Raising a lower bound one operator at a time: 4 electrons in 4 orbitals of [H₃C···H···OCH₃]⁻ with H1 1.31 Å from C2 and 1.19 Å from O

The reacting complex [H₃C···H···OCH₃]⁻, with H1 1.31 Å from C2 and 1.19 Å from O, in a straight line. Bond lengths in Å: C2–H5 1.08. We keep 4 electrons in 4 delocalized RHF/cc-pVDZ orbitals, named by their main parts, and freeze the other 24. Filled in the mean field: 1 = σ(C2–H5) + σ(H1–C2), 2 = σ(C2–H5) − σ(H1–C2). Empty: 3 = σ*(C2–H5), 4 = σ*(C2–H1–O).

Let a_p and b_p remove an up and a down electron from orbital p, and E_pq = a_p†a_q + b_p†b_q. Then H = Σ h_pq E_pq + ½ Σ (pq|rs) (E_pq E_rs − δ_qr E_ps) is defined by these rounded integrals, with h_pq = h_qp and (pq|rs) = (qp|rs) = (rs|pq). Any others are set to zero. That can drop small repulsion integrals, apart from their mean field, which we add to h. With that and the rounding, this H is only a model of the active space. Energies are in millihartree.
h11 = −1953, h22 = −1602, h33 = −1067, h44 = −619, h12 = 9, h13 = −172, h14 = −106, h23 = −8, h24 = 154, h34 = −1
(11|11) = 645, (11|22) = 469, (11|33) = 603, (11|44) = 380, (22|22) = 539, (22|33) = 459, (22|44) = 492, (33|33) = 624, (33|44) = 356, (44|44) = 638
(12|12) = 76, (13|13) = 127, (14|14) = 25, (23|23) = 48, (24|24) = 98, (34|34) = 13
(11|12) = 42, (11|13) = 27, (11|14) = 49, (11|23) = −32, (11|24) = −61, (11|34) = 6, (22|12) = −51, (22|13) = 66, (22|14) = 19, (22|23) = 30, (22|24) = −36, (22|34) = −4, (33|12) = 57, (33|13) = 14, (33|14) = 43, (33|23) = −18, (33|24) = −81, (33|34) = −9, (44|12) = −85, (44|13) = 66, (44|14) = −18, (44|23) = 28, (44|24) = 71, (44|34) = 13
(12|13) = −43, (12|14) = −4, (12|23) = −12, (12|24) = −18, (12|34) = −13, (13|14) = 16, (13|23) = 47, (13|24) = −30, (13|34) = 7, (14|23) = −7, (14|24) = −36, (14|34) = 5, (23|24) = −13, (23|34) = −13, (24|34) = 12

E₀ is the lowest energy of this finite-basis H for 4 electrons with total spin 0. ⟨H⟩ is linear in the moments γ_pq = ⟨E_pq⟩ and Γ(pq|rs) = ⟨E_pq E_rs⟩ − δ_qr γ_ps, the spin-free one- and two-electron reduced density matrices (RDMs). As H is real, we can take the state to be real, with γ_pq = γ_qp and Γ(pq|rs) = Γ(rs|pq) = Γ(qp|sr). Minimizing ⟨H⟩ over all values of the moments that meet a chosen set of necessary conditions is a semidefinite program, and gives a lower bound (the variational 2-RDM method, or bootstrap).

Our operators are the excitations E_pq, the triplet excitations M_pq = √6 b_p†a_q, the singlet pairs S_pq = b_q a_p + b_p a_q, the triplet pairs T_pq = √6 a_q a_p, the hole pairs S† and T†, and c_p = √2 a_p and c†. The square roots only clear fractions. Averaging a state over all directions of its spin leaves γ and Γ unchanged, so we always do so, for trial states too. Then γ and Γ determine the averages of our operators' products. Normal ordering gives
⟨E_pq†E_rs⟩ = δ_pr γ_qs + Γ(qp|rs)
⟨M_pq†M_rs⟩ = 3δ_pr γ_qs − Γ(qp|rs) − 2Γ(qs|rp)
⟨S_pq†S_rs⟩ = Γ(pr|qs) + Γ(ps|qr)
For holes, add 2δ_pq w_rs + 2δ_rs w_pq − δ_ps w_rq − δ_rq w_ps to each Γ(pq|rs), where w = δ − γ.

The N-representability conditions that we impose are:
- Sum rules, two for the number of electrons and one for the total spin: Σ γ_pp = 4, Σ_r Γ(pq|rr) = 3γ_pq and Σ_r Γ(pr|rq) = 0.
- Box bounds: 0 ≤ γ_pp ≤ 2, 0 ≤ Γ(pp|qq) ≤ 4, and any other γ is within ±1 and Γ within ±2.
- ⟨A†A⟩ ≥ 0 for each single operator A above.
- The square O†O has ⟨O†O⟩ ≥ 0 for every real combination O of the operators in a chosen basis, so that their moment matrix ⟨A†B⟩ is positive semidefinite. It has a block for each type of operator, and the constant 1 counts as type E. Complete blocks give the P (S, T), Q (S†, T†) and G (E, M) conditions.

This H is small enough to diagonalize, so we do that first. To make a trial state, we take the main kets of the exact lowest state, and optimize and round their amplitudes. This trial state, which we don't normalize, gives an upper bound. In its kets, pq creates the singlet pair a_p†b_q† + a_q†b_p†, and pp creates a_p†b_p†.
ψ = 200|11 22⟩ − 14|22 33⟩ − 11|11 44⟩ − 6|11 33⟩ + 6|12 33⟩ − 4|12 44⟩ + 2|11 34⟩ + 2|13 24⟩ − 2|22 34⟩ − 2|22 44⟩ − |12 34⟩ + |33 44⟩
Its energy is U ≈ −4224.156, and its correlation energy, counted from its first ket, is 22. The orbitals hold 1.99, 1.99, 0.02 and 0.01 electrons, each rounded separately. By the gap we mean U minus the lower bound, and by a gain or loss a rise or fall of the lower bound. We also solve with complete blocks beforehand, and use that bound and E₀ to judge our progress and decide when to stop.

We start from the 50 operators that come nearest to annihilating ψ, and add 3 by a quick search that, after each solve, takes the candidate with the highest estimated gain per operator. That gives this basis:
Block E: all but the constant, E11, E22, E32, E41 and E42
Block M: all but M31, M32 and M41
Block S: all but S11, S12 and S22
Block S†: all but S34† and S44†
Block T: all but T12
Block T†: all but T34†
Block c: c3, c4
Block c†: c1†, c2†
The bound is then −4290.4.

At each step we look for single operators or small groups that would rule out the current minimizer, and shortlist them, mainly by cheap estimates that use ψ. We try each candidate by solving again, and keep the one that raises the bound most per operator. Those that we show or work through are picked afterwards: the winner, and a sample that favours large gains and violations. Choices are made before rounding, and ties or very near ties are broken arbitrarily. Gains, losses and computed bounds follow from the rounded gaps, so a very small gain or loss shows as zero. Moments, matrix entries, weights and other diagnostics are each rounded from unrounded values, so they can disagree in the last digits, or show as zero when small. Numbers are computed in floating point unless they are called proved. Proved bounds are rounded outwards, and the windows between them come from the printed numbers, as do percentages. By the minimizer we mean the optimal moments, taken near their analytic centre if they aren't unique.

The dual solution is a certificate: it writes ⟨H⟩ as the bound plus nonnegative terms, such as weighted squares. A term's slack is its value in ψ, so the slacks add up to the gap and show where the bound, or ψ, falls short. In a tight certificate, an operator's square can therefore have a large weight only if the operator nearly annihilates ψ. A certificate's split into squares isn't unique, so squares that we quote in different places can come from different splits.

Step 1. The gap is 66.2. We try 16 candidates, and show 5.
Terms with most slack, taking at most one from each block: 25(2 + Γ(14|14)) has 49.
(a) The minimizer has Γ(14|14) = −2 (−0.02 in ψ; coefficient 25 in ⟨H⟩, counting every term with this moment), γ11 = 1.98, γ44 = 0.02, Γ(11|44) = 0.04 and Γ(14|41) = −0.02. For O = M14 − 0.6 M41,
⟨O†O⟩ = [3γ44 − 2Γ(11|44) − Γ(14|41)] + 0.36[3γ11 − 2Γ(11|44) − Γ(14|41)] + 3.6Γ(14|14) = 0.00 + 2.12 − 7.20 = −5.08, against 2.1 in ψ.
Adding M41 would constrain Γ(14|14), whose box-bound term has slack 49. It gains 53.4.
(b) The minimizer has Γ(11|11) = 1.97 and Γ(44|44) = 0.01. For O = S44 + 0.6 S11,
⟨O†O⟩ = 2Γ(44|44) + 0.72Γ(11|11) + 2.4Γ(14|14) = 0.02 + 1.42 − 4.80 = −3.36, against 1.4 in ψ.
Adding S11 would constrain Γ(14|14), whose box-bound term has slack 49. It gains 49.1.
Gains from other candidates: E41 → 49.9; M32 → 4.2; S44† → 50.9.
We keep M41. The new certificate has M41 in the square of M23 + 0.66 M24 − 0.63 M14 + 0.09 M41 + …, with weight 70, and its cross terms with M41 supply all of the coefficient 25 of Γ(14|14) in ⟨H⟩.

In tables, O combines the new operators, and perhaps some already in the basis, so that its square has a negative average at the minimizer.

Step 2. The gap is 12.83. We try 16 candidates, and show 8.
Slack in each block or other part of the certificate, leaving out any that rounds to zero: E 5.3, M 5.7, S 0.5, S† 1.1, T 0.1, T† 0.1.
The off-diagonal moments that lower the minimizer's energy most, relative to ψ, are Γ(13|24) = 0.19 (0.05 in ψ; coefficient −60 in ⟨H⟩), Γ(24|24) = −0.18 (−0.11 in ψ; coefficient 98 in ⟨H⟩), γ13 = 0.017 (0.000 in ψ; coefficient −344 in ⟨H⟩) and Γ(11|24) = 0.04 (0.00 in ψ; coefficient −122 in ⟨H⟩).
The minimizer has Γ(13|24) = 0.19 (0.05 in ψ; coefficient −60 in ⟨H⟩). For A = E13, B = E24, C = E31 and D = E42,
⟨A†A⟩ = γ33 + Γ(13|31) = 0.020
⟨A†B⟩ = Γ(13|42) = −0.010, ⟨B†B⟩ = γ44 + Γ(24|42) = 0.024
⟨A†C⟩ = Γ(13|13) = −0.16, ⟨B†C⟩ = Γ(13|24) = 0.19, ⟨C†C⟩ = γ11 + Γ(13|31) = 1.98
⟨A†D⟩ = Γ(13|24) = 0.19, ⟨B†D⟩ = Γ(24|24) = −0.18, ⟨C†D⟩ = Γ(13|42) = −0.01, ⟨D†D⟩ = γ22 + Γ(24|42) = 1.98
So O = A − B + 0.2C − 0.2D has ⟨O†O⟩ = −0.065, against 0.056 in ψ.
Adding E42 gains 4.13.
Other candidates:
add | O | ⟨O†O⟩ | in ψ | gain
E41 | E24 − 0.9 E13 − 0.7 E14 − 0.2 E31 − 0.06 E41 | −0.0039 | 0.043 | 0.36
M31 | M13 − M24 + 0.8 M14 − 0.1 M31 + 0.1 M42 − 0.06 M41 | −0.040 | 0.013 | 0.63
M32 | M23 − 0.7 M14 − 0.1 M32 + 0.1 M41 | −0.064 | 0.060 | 2.65
S11, S22 | S33 + 0.8 S44 + 0.2 S22 + 0.1 S11 | −0.10 | 0.067 | 3.22
S12 | S13 + 0.9 S23 + 0.7 S24 + 0.6 S44 − 0.4 S33 − 0.05 S12 | −0.0036 | 0.011 | 0.10
S22 | S44 + 0.9 S33 + 0.2 S22 | −0.066 | 0.077 | 2.62
S44† | S22† + 0.1 S33† + 0.1 S44† | −0.012 | 0.028 | 1.07
We keep E42. To see why E24 and E42 go together, note that E24|11 44⟩ = E42|11 22⟩. These kets have amplitudes −11 and 200 in ψ, so they cancel in E24 + 0.055 E42. Its square averages to 0.0022 in ψ, against 0.0082 for E24 alone. The new certificate has E42 in the square of E13 − 0.88 E24 + 0.72 E14 − 0.12 E42 + …, with weight 86, and its cross terms with E42 supply −21 of the coefficient −60 of Γ(13|24) in ⟨H⟩.

Step 3. The gap is 8.70. We try 14 candidates, and show 7.
Terms with most slack: the square of M24 − 0.77 M23 − 0.36 M11 − 0.27 M22 + … with weight 79 has 1.9; the square of E13 − 0.76 E33 − 0.68 E21 + 0.6 E44 + … with weight 68 has 1.3; the square of S11† + 0.85 S12† + 0.48 S22† + 0.14 S33† + … with weight 172 has 1.1.
Off the diagonal, the energy is lowered most by Γ(24|24) = −0.16 (−0.11 in ψ; coefficient 98 in ⟨H⟩), Γ(23|23) = −0.16 (−0.06 in ψ; coefficient 48 in ⟨H⟩) and Γ(13|13) = −0.168 (−0.139 in ψ; coefficient 127 in ⟨H⟩).
The minimizer has Γ(13|13) = −0.168 (−0.139 in ψ; coefficient 127 in ⟨H⟩), Γ(33|33) = 0.009 (0.015 in ψ), Γ(34|34) = −0.002 (0.002 in ψ; coefficient 13 in ⟨H⟩), Γ(11|11) = 1.98, Γ(14|14) = −0.07 and Γ(44|44) = 0.005. For O = S33 + 0.6 S44 + 0.1 S11,
⟨O†O⟩ = 2Γ(33|33) + 0.72Γ(44|44) + 0.02Γ(11|11) + 2.4Γ(34|34) + 0.4Γ(13|13) + 0.24Γ(14|14) = 0.018 + 0.004 + 0.040 − 0.005 − 0.067 − 0.017 = −0.027, against 0.021 in ψ.
Adding S11 gains 0.94.
Other candidates:
add | O | ⟨O†O⟩ | in ψ | gain
E32 | E23 − 0.7 E14 + 0.1 E32 | −0.021 | 0.012 | 2.19
M31 | M13 − M24 − 0.1 M31 + 0.1 M42 | −0.052 | 0.028 | 1.65
M32 | M23 − 0.7 M24 − 0.1 M32 + 0.1 M42 | −0.065 | 0.046 | 2.64
S22 | S44 + 0.9 S33 + 0.2 S22 | −0.073 | 0.077 | 3.02
S34† | S12† − 0.9 S11† + 0.9 S22† − 0.2 S34† | −0.058 | 0.043 | 1.06
S44† | S22† + 0.1 S33† + 0.1 S44† | −0.015 | 0.028 | 1.40
We keep S22. Note that S44|11 44⟩ = S22|11 22⟩. These kets have amplitudes −11 and 200 in ψ, so they cancel in S44 + 0.055 S22. Its square averages to 0.0036 in ψ, against 0.016 for S44 alone. The new certificate has S22 in the square of S44 − 0.68 S34 + 0.26 S33 + 0.09 S22 + …, with weight 139, and its cross terms with S22 supply 49 of the coefficient 98 of Γ(24|24) in ⟨H⟩.

Step 4. The gap is 5.68. We try 14 candidates, and show 8.
Slack by part: E 1.7, M 2.5, S 0.9, S† 0.4, T 0.1, T† 0.1.
(a) The minimizer has Γ(14|23) = 0.04 (−0.01 in ψ; coefficient −14 in ⟨H⟩) and Γ(23|23) = −0.10 (−0.06 in ψ; coefficient 48 in ⟨H⟩). For A = E23, B = E14 and C = E32,
⟨A†A⟩ = γ33 + Γ(23|32) = 0.0055
⟨A†B⟩ = Γ(14|32) = 0.0024, ⟨B†B⟩ = γ44 + Γ(14|41) = 0.003
⟨A†C⟩ = Γ(23|23) = −0.100, ⟨B†C⟩ = Γ(14|23) = 0.045, ⟨C†C⟩ = γ22 + Γ(23|32) = 1.97
So O = A − 0.8B + 0.07C has ⟨O†O⟩ = −0.0058, against 0.0049 in ψ.
Adding E32 gains 0.90.
(b) The minimizer has Γ(14|23) = 0.04 (−0.01 in ψ; coefficient −14 in ⟨H⟩) and Γ(34|34) = 0.0054 (0.0023 in ψ; coefficient 13 in ⟨H⟩). For A = S34, B = S44, C = S33 and D = S12,
⟨A†A⟩ = Γ(33|44) + Γ(34|43) = 0.009
⟨A†B⟩ = 2Γ(34|44) = −0.003, ⟨B†B⟩ = 2Γ(44|44) = 0.019
⟨A†C⟩ = 2Γ(33|34) = 0.002, ⟨B†C⟩ = 2Γ(34|34) = 0.011, ⟨C†C⟩ = 2Γ(33|33) = 0.033
⟨A†D⟩ = Γ(13|24) + Γ(14|23) = 0.121, ⟨B†D⟩ = 2Γ(14|24) = 0.11, ⟨C†D⟩ = 2Γ(13|23) = −0.12, ⟨D†D⟩ = Γ(11|22) + Γ(12|21) = 1.98
So O = A + 0.8B − 0.6C − 0.1D has ⟨O†O⟩ = −0.021, against 0.0036 in ψ.
Adding S12 gains 0.32.
Gains from other candidates: M31 → 0.79; M31 and M32 → 1.52; M32 → 0.68; S11 → 0.35; S34† → 0.35; S44† → 0.15.
We keep E32.

Step 5. The gap is 4.78. We try 12 candidates, and show 7.
(a) The minimizer has Γ(13|14) = −0.06 (−0.02 in ψ; coefficient 32 in ⟨H⟩) and Γ(13|13) = −0.164 (−0.139 in ψ; coefficient 127 in ⟨H⟩). For A = M13, B = M14, C = M31 and D = M41,
⟨A†A⟩ = 3γ33 − 2Γ(11|33) − Γ(13|31) = 0.047
⟨A†B⟩ = 3γ34 − 2Γ(11|34) − Γ(13|41) = 0.002, ⟨B†B⟩ = 3γ44 − 2Γ(11|44) − Γ(14|41) = 0.017
⟨A†C⟩ = −3Γ(13|13) = 0.491, ⟨B†C⟩ = −3Γ(13|14) = 0.17, ⟨C†C⟩ = 3γ11 − 2Γ(11|33) − Γ(13|31) = 5.94
⟨A†D⟩ = −3Γ(13|14) = 0.17, ⟨B†D⟩ = −3Γ(14|14) = 0.18, ⟨C†D⟩ = −2Γ(11|34) − Γ(13|41) = 0.00, ⟨D†D⟩ = 3γ11 − 2Γ(11|44) − Γ(14|41) = 5.93
So O = A + 0.9B − 0.1C − 0.06D has ⟨O†O⟩ = −0.024, against 0.017 in ψ.
Adding M31 gains 1.17.
(b) The minimizer has Γ(24|24) = −0.132 (−0.109 in ψ; coefficient 98 in ⟨H⟩) and Γ(23|23) = −0.090 (−0.059 in ψ; coefficient 48 in ⟨H⟩). For A = S22†, B = S44† and C = S33†,
⟨A†A⟩ = 4 − 4γ22 + 2Γ(22|22) = 0.0183
⟨A†B⟩ = 2Γ(24|24) = −0.264, ⟨B†B⟩ = 4 − 4γ44 + 2Γ(44|44) = 3.97
⟨A†C⟩ = 2Γ(23|23) = −0.180, ⟨B†C⟩ = 2Γ(34|34) = 0.01, ⟨C†C⟩ = 4 − 4γ33 + 2Γ(33|33) = 3.95
So O = A + 0.07B + 0.05C has ⟨O†O⟩ = −0.0073, against 0.0034 in ψ.
Adding S44† gains 0.54.
Gains from other candidates: E41 → 0.79; M32 → 0.45; S11 → 0.66; S12 → 0.09; S34† → 0.18.
We keep M31. Note that M13|22 33⟩ = −M31|11 22⟩. These kets have amplitudes −14 and 200 in ψ, so they cancel in M13 − 0.07 M31. Its square averages to 0.0061 in ψ, against 0.035 for M13 alone.

Step 6. The gap is 3.61. We try 12 candidates, and show 5.
Slack by part: E 0.95, M 1.29, S 0.71, S† 0.44, T 0.11, T† 0.11.
Terms with most slack: the square of M21 − 0.93 M34 + 0.84 M12 − 0.67 M43 + … with weight 15 has 0.7; the square of E13 − 0.52 E21 − 0.42 E24 + 0.37 E23 + … with weight 170 has 0.6.
(a) The minimizer has Γ(23|23) = −0.092 (−0.059 in ψ; coefficient 48 in ⟨H⟩), Γ(14|14) = −0.055 (−0.020 in ψ; coefficient 25 in ⟨H⟩), Γ(33|33) = 0.0117 (0.0151 in ψ), Γ(11|11) = 1.98, Γ(12|12) = 0.01, Γ(13|13) = −0.154, Γ(22|22) = 1.98, Γ(24|24) = −0.130, Γ(34|34) = 0.0045 and Γ(44|44) = 0.009. For O = S33 + 0.7 S44 + 0.1 S11 + 0.1 S22,
⟨O†O⟩ = 2Γ(33|33) + 0.98Γ(44|44) + 0.02Γ(11|11) + 0.02Γ(22|22) + 2.8Γ(34|34) + 0.4Γ(13|13) + 0.4Γ(23|23) + 0.28Γ(14|14) + 0.28Γ(24|24) + 0.04Γ(12|12) = 0.111 (diagonal) − 0.137 (cross terms) = −0.026, against 0.0082 in ψ.
Adding S11 gains 0.73.
(b) The minimizer has Γ(23|23) = −0.092 (−0.059 in ψ; coefficient 48 in ⟨H⟩) and Γ(24|24) = −0.130 (−0.109 in ψ; coefficient 98 in ⟨H⟩). For A = S22†, B = S44† and C = S33†,
⟨A†A⟩ = 4 − 4γ22 + 2Γ(22|22) = 0.0178
⟨A†B⟩ = 2Γ(24|24) = −0.259, ⟨B†B⟩ = 4 − 4γ44 + 2Γ(44|44) = 3.97
⟨A†C⟩ = 2Γ(23|23) = −0.183, ⟨B†C⟩ = 2Γ(34|34) = 0.01, ⟨C†C⟩ = 4 − 4γ33 + 2Γ(33|33) = 3.95
So O = A + 0.07B + 0.05C has ⟨O†O⟩ = −0.0074, against 0.0034 in ψ.
Adding S44† gains 0.66.
Gains from other candidates: E41 → 0.35; M32 → 0.48; S34† → 0.02.
We keep S11. Note that S33|22 33⟩ = S11|11 22⟩. These kets have amplitudes −14 and 200 in ψ, so they cancel in S33 + 0.07 S11. Its square averages to 0.011 in ψ, against 0.030 for S33 alone. The new certificate has S11 in the square of S33 + 0.49 S44 + 0.24 S24 + 0.08 S11 + …, with weight 61, and its cross terms with S11 supply 19 of the coefficient 127 of Γ(13|13) in ⟨H⟩.

Step 7. The gap is 2.879. We try 11 candidates.
As a check, we then solve for each operator not yet in block E, with these gains: the constant → 0.048; E11 → 0.053; E22 → 0.043; E41 → 0.461.
And for each not yet in block M: M32 → 0.351.
And for each not yet in block S: S12 → 0.792.
And for each not yet in block S†: S34† → 0.018; S44† → 0.292.
And for each not yet in block T: T12 → 0.009.
And for each not yet in block T†: T34† → 0.009.
The best of these is also the best of our candidates. We keep S12.

Step 8. The gap is 2.087. We try 10 candidates, and show 6.
Slack by part: E 0.88, M 0.40, S 0.19, S† 0.28, T 0.17, T† 0.17.
Terms with most slack: the square of E24 − 0.91 E13 − 0.45 E14 + 0.38 E34 + … with weight 120 has 0.5; the square of M11 + 0.95 M22 − 0.52 M24 + 0.26 M14 + … with weight 36 has 0.26; the square of S13† − 0.92 S24† + 0.54 S11† + 0.46 S14† + … with weight 44 has 0.17.
add | O | ⟨O†O⟩ | in ψ | gain
1 | E24 + 0.5 E13 − 0.4 E14 + 0.05 E42 − 0.03 | −0.00077 | 0.0017 | 0.097
E11 | E24 + 0.5 E13 − 0.4 E14 + 0.05 E42 − 0.02 E11 | −0.00073 | 0.0024 | 0.102
E41 | E24 − 0.5 E14 + 0.07 E42 − 0.04 E31 − 0.03 E41 − 0.02 E32 | −0.0016 | 0.00047 | 0.480
M32 | M23 − 0.7 M24 + 0.06 M42 − 0.05 M32 − 0.03 M31 | −0.0057 | 0.0020 | 0.162
S34† | S11† + 0.5 S12† + 0.1 S22† + 0.09 S33† + 0.017 S34† | −0.00016 | 0.00030 | 0.009
S44† | S22† + 0.06 S44† + 0.04 S33† | −0.0048 | 0.0014 | 0.300
We keep E41.

Step 9. The gap is 1.607. We try 9 candidates, and show 7.
(a) The minimizer has Γ(22|24) = 0.034 (0.000 in ψ; coefficient −72 in ⟨H⟩) and γ24 = 0.032 (0.000 in ψ; coefficient 308 in ⟨H⟩). For A = E24, B = E13, C = E42 and D = E22,
⟨A†A⟩ = γ44 + Γ(24|42) = 0.01003
⟨A†B⟩ = Γ(13|42) = −0.00850, ⟨B†B⟩ = γ33 + Γ(13|31) = 0.0141
⟨A†C⟩ = Γ(24|24) = −0.1198, ⟨B†C⟩ = Γ(13|24) = 0.055, ⟨C†C⟩ = γ22 + Γ(24|42) = 1.99
⟨A†D⟩ = γ24 + Γ(22|24) = 0.065, ⟨B†D⟩ = Γ(13|22) = 0.014, ⟨C†D⟩ = Γ(22|24) = 0.03, ⟨D†D⟩ = γ22 + Γ(22|22) = 3.97
So O = A + 0.4B + 0.05C − 0.02D has ⟨O†O⟩ = −0.00062, against 0.0022 in ψ.
Adding E22 gains 0.170.
(b) The minimizer has Γ(24|24) = −0.120 (−0.109 in ψ; coefficient 98 in ⟨H⟩) and Γ(23|23) = −0.075 (−0.059 in ψ; coefficient 48 in ⟨H⟩). For A = S22†, B = S44† and C = S33†,
⟨A†A⟩ = 4 − 4γ22 + 2Γ(22|22) = 0.0162
⟨A†B⟩ = 2Γ(24|24) = −0.240, ⟨B†B⟩ = 4 − 4γ44 + 2Γ(44|44) = 3.98
⟨A†C⟩ = 2Γ(23|23) = −0.150, ⟨B†C⟩ = 2Γ(34|34) = 0.01, ⟨C†C⟩ = 4 − 4γ33 + 2Γ(33|33) = 3.96
So O = A + 0.06B + 0.04C has ⟨O†O⟩ = −0.0039, against 0.0014 in ψ.
Adding S44† gains 0.225.
Gains from other candidates: the constant → 0.175; E11 → 0.181; E11 and E22 → 0.430; M32 → 0.134; T12 → 0.016.
We keep S44†, which puts a singlet pair into σ*(C2–H1–O). Note that S22†|11 44⟩ = S44†|11 22⟩. These kets have amplitudes −11 and 200 in ψ, so they cancel in S22† + 0.055 S44†. Its square averages to 0.0044 in ψ, against 0.016 for S22† alone. The new certificate has S44† in the square of S22† − 0.61 S12† + 0.27 S11† + 0.08 S44† + …, with weight 81, and its cross terms with S44† supply 25 of the coefficient 98 of Γ(24|24) in ⟨H⟩.

Step 10. The gap is 1.382. We try 7 candidates, and show 5.
Terms with most slack: the square of E34 − 0.87 E12 + 0.41 E21 − 0.38 E43 + … with weight 59 has 0.36; the square of M22 + 0.67 M11 + 0.26 M44 − 0.21 M12 + … with weight 100 has 0.24; the square of S24† − 0.66 S13† − 0.51 S14† − 0.27 S23† + … with weight 62 has 0.19.
The minimizer has Γ(11|24) = 0.05 (0.00 in ψ; coefficient −122 in ⟨H⟩) and Γ(13|42) = −0.0083 (−0.0072 in ψ; coefficient −60 in ⟨H⟩). For A = E24, B = E13, C = E42 and D = E11,
⟨A†A⟩ = γ44 + Γ(24|42) = 0.00970
⟨A†B⟩ = Γ(13|42) = −0.00830, ⟨B†B⟩ = γ33 + Γ(13|31) = 0.0144
⟨A†C⟩ = Γ(24|24) = −0.1175, ⟨B†C⟩ = Γ(13|24) = 0.0521, ⟨C†C⟩ = γ22 + Γ(24|42) = 1.987
⟨A†D⟩ = Γ(11|24) = 0.0521, ⟨B†D⟩ = γ13 + Γ(11|13) = 0.019, ⟨C†D⟩ = Γ(11|24) = 0.05, ⟨D†D⟩ = γ11 + Γ(11|11) = 3.97
So O = A + 0.4B + 0.05C − 0.016D has ⟨O†O⟩ = −0.00031, against 0.0016 in ψ.
Adding E11 gains 0.142.
Gains from other candidates: the constant → 0.137; E22 → 0.132; M32 → 0.073; S34† → 0.014.
We keep E11. The sum E11 + E33 counts the electrons in orbital 1 and σ*(C2–H5) together, and that number fluctuates much less than its parts: its variance is 0.0069 in ψ, against 0.024 for E11 alone.

With 10 operators added, the bound is −4225.396 and the gap is 1.240. We stop here, because little is left to gain in this way.

Gains from completing one block: E → 0.240; M → 0.097; S† → 0.016; T → 0.003; T† → 0.003.
Completing every block, which gives all of P, Q and G, would leave a gap of 0.892. Adding the T1 and T2 conditions as well, ⟨O†O + OO†⟩ ≥ 0 for every cubic O, would leave 0.190.

To see which of the first 9 choices still matter, we take each out of the final basis in turn:
operators | gain when added | loss if removed now
M41 | 53.4 | 0.243
E42 | 4.13 | 4.58
S22 | 3.02 | 1.201
E32 | 0.90 | 1.112
M31 | 1.17 | 0.977
S11 | 0.73 | 0.781
S12 | 0.792 | 0.782
E41 | 0.480 | 0.473
S44† | 0.225 | 0.186

A cheaper search takes the candidate with the highest score per operator at each step, without trying the others. Let −v be the lowest eigenvalue that the candidate's block would have at the minimizer, and s the average in ψ of that eigenvector's square. To offset the factors √6, we divide the violations in blocks M, T and T† by 3 before comparing them. From the same start, each score picks up to 10 operators, and stops sooner if it finds no candidate that fits. These are its picks, and the gap after each:
By the violation v: S44† → 15.34; S34† → 10.25; E42 → 5.35; S22 → 4.71; S11 → 4.43; S12 → 3.78; M31 → 3.34; E32 → 2.062; E41 → 1.592; M32 → 1.350.
By the relative violation v/(v + s): S44† → 15.34; S22 → 13.11; S11 → 12.57; S12 → 8.10; E42 → 3.81; E32 → 2.801; E41 → 2.500; M31 → 1.608; M32 → 1.388; M41 → 1.309.
By their product v²/(v + s): S44† → 15.34; S34† → 10.25; E42 → 5.35; S11 and S22 → 4.43; S12 → 3.78; E32 → 2.707; M31 → 2.062; E41 → 1.592; M32 → 1.350.
The search above left 1.240 after 10 operators.

The sum-of-squares certificate for the conditions that we chose, rounded to rational numbers and verified in exact arithmetic, proves E₀ ≥ −4225.397. These are some of its main squares:
weight | operator | slack
315 | E13 + 0.38 E23 − 0.18 E24 + 0.09 E31 + … | 0.06
265 | E24 − 0.43 E14 + 0.12 E44 − 0.11 E21 + … | 0.13
117 | S33 − 0.17 S34 + 0.12 S44 − 0.12 S13 + … | 0.03
67 | S22† + 0.46 S11† − 0.37 S12† + 0.09 S14† + … | 0.01
51 | S12† + 0.89 S11† − 0.54 S13† − 0.11 S23† + … | 0.04
40 | M24 − 0.78 M14 − 0.62 M13 − 0.3 M44 + … | 0.09
Since E13 puts an electron into the nearly full orbital 1, it nearly annihilates ψ, and its square averages to only 0.013 there.

With the trial state, we have proved −4225.397 ≤ E₀ ≤ −4224.155, a window of 1.242, or 5.6% of ψ's correlation energy. Our earlier diagonalization gave E₀ ≈ −4224.345, so the lower bound is off by 1.052 and the upper by 0.190.